10 repelling beads joined by 9 springs into a tree

Classical beads a to j move in three dimensions. Each of the springs ab, bc, bj, cd, ci, de, ef, eg, eh has the energy r²/2, and each of the 45 pairs of beads adds 1/r³, r being their distance. Springs can cross. Enclose the lowest energy E₀.

Bounds are rounded outwards (lower ones down, upper ones up), the best c down, and energies in other dimensions up. Unless stated otherwise, gaps come from the printed bounds.

For any w > 0, 1/r³ ≥ m(w) − wr²/2 with m = (5/2)(w/3)^(3/5), and equality at w = 3/r⁵. Giving each pair a weight w leaves Σ m(w) plus a quadratic form in the positions, with the matrix Ω = L − L(w), where L is the springs' graph Laplacian and L(w) that of the weights. So Ω ⪰ 0 proves E₀ ≥ Σ m(w).

Equal weights. The degrees are 1, 3, 3, 2, 4, 1, 1, 1, 1, 1, and det(λ − L) = λ(λ − 1)³(λ⁶ − 15λ⁵ + 83λ⁴ − 207λ³ + 228λ² − 94λ + 10). Its lowest nonzero root, 0.16, must cover the eigenvalue 10w of L(w), so w = 0.016 and E₀ ≥ 4.86.

Paths. There are 9, 13, 9, 8, 6 pairs at graph distances D = 1, 2, 3, 4, 5. Try w = c/D⁵. By Cauchy–Schwarz a pair's r² is at most D times the sum of r² along a shortest path, so it loads each spring there by c/D⁴, shared equally among such paths. The loads, divided by c, are
de: 1 + 4/16 + 5/81 + 8/256 + 6/625 = 1.3526
bc: 1 + 4/16 + 5/81 + 5/256 + 6/625 = 1.3409
cd: 1 + 3/16 + 7/81 + 8/256 + 6/625 = 1.3148
ef eg eh: 1 + 3/16 + 1/81 + 2/256 + 2/625 = 1.2109
ci: 1 + 2/16 + 3/81 + 3/256 = 1.1738
ab bj: 1 + 2/16 + 2/81 + 1/256 + 3/625 = 1.1584
Loads up to 1 keep Ω ⪰ 0, so c ≈ 0.7393. The unrounded c gives m ≈ 1.07887, 0.13486, 0.03996, 0.01686, 0.00863 and E₀ ≥ 12.00. Testing Ω directly allows c = 0.8013, for 12.60.

Free weights. E is convex in the Gram matrix of the beads, so its minimum in 9 dimensions is easy to find, and its unrounded distances give the best w, here rounded down.
pairs | D | r | w | m | r in 3D
ab bj | 1 | 1.303 | 0.8 | 1.131153 | 1.30
bc | 1 | 1.366 | 0.631 | 0.981036 | 1.37
cd | 1 | 1.350 | 0.669 | 1.016068 | 1.35
ci | 1 | 1.307 | 0.786 | 1.119234 | 1.31
de | 1 | 1.372 | 0.616 | 0.966976 | 1.37
ef eg eh | 1 | 1.328 | 0.725 | 1.066277 | 1.33
ac cj | 2 | 2.370 | 0.04 | 0.187458 | 2.37
aj | 2 | 2.126 | 0.0691 | 0.260228 | 2.12
bd | 2 | 2.475 | 0.0323 | 0.164888 | 2.48
bi | 2 | 2.250 | 0.052 | 0.219416 | 2.24
ce | 2 | 2.722 | 0.02 | 0.123676 | 2.72
df dg dh | 2 | 2.251 | 0.0519 | 0.219163 | 2.25–2.26
di | 2 | 2.229 | 0.0545 | 0.225686 | 2.23
fg fh gh | 2 | 2.119 | 0.0701 | 0.262481 | 2.12
ad dj | 3 | 3.357 | 0.00703 | 0.066045 | 3.36
ai ij | 3 | 3.095 | 0.0105 | 0.084020 | 3.09
be | 3 | 3.782 | 0.00387 | 0.046163 | 3.79
cf cg ch | 3 | 3.462 | 0.00603 | 0.060236 | 3.45–3.49
ei | 3 | 3.445 | 0.00618 | 0.061131 | 3.45
ae ej | 4 | 4.575 | 0.00149 | 0.026036 | 4.58
bf bg bh | 4 | 4.457 | 0.0017 | 0.028180 | 4.21–4.59
fi gi hi | 4 | 4.115 | 0.00254 | 0.035856 | 3.92–4.49
af ag ah fj gj hj | 5 | 5.200 | 0.000789 | 0.017779 | 4.87–5.58
Ω has the diagonal 0.07, 0.676, 0.796, 0.458, 1.176, 0.071, 0.071, 0.071, 0.073, 0.07, and exact elimination finds only the positive pivots 0.07, 0.100, 0.130, 0.116, 0.246, 0.0007, 0.0005, 0.0003, 0.0003. So E₀ ≥ 13.2971. Weights of 14 digits (0.02 s) give 13.3040, and with the best of 150 descents in 3D,
13.3040 ≤ E₀ ≤ 13.3069.

Relative to the upper bound, the gap is 63% with equal weights, 9.8% with paths, 5.3% with the best c and 0.022% with free weights. The relaxed optimum spans 5 dimensions (numerically), with Σx² = 38.9, 4.62, 2.26, 2.25, 2.25 along its principal axes. The trial has Σx² = 39.1, 6.72, 4.51. Of the gap, from unrounded values, 0.3% is the quadratic form Ω, and the tangents lose 99.7%, led by the rows of fi (46.5%), af (36.7%) and bf (15.2%). The best energies found in 1D (20.2842) and in 2D (13.4688) obey the same bound.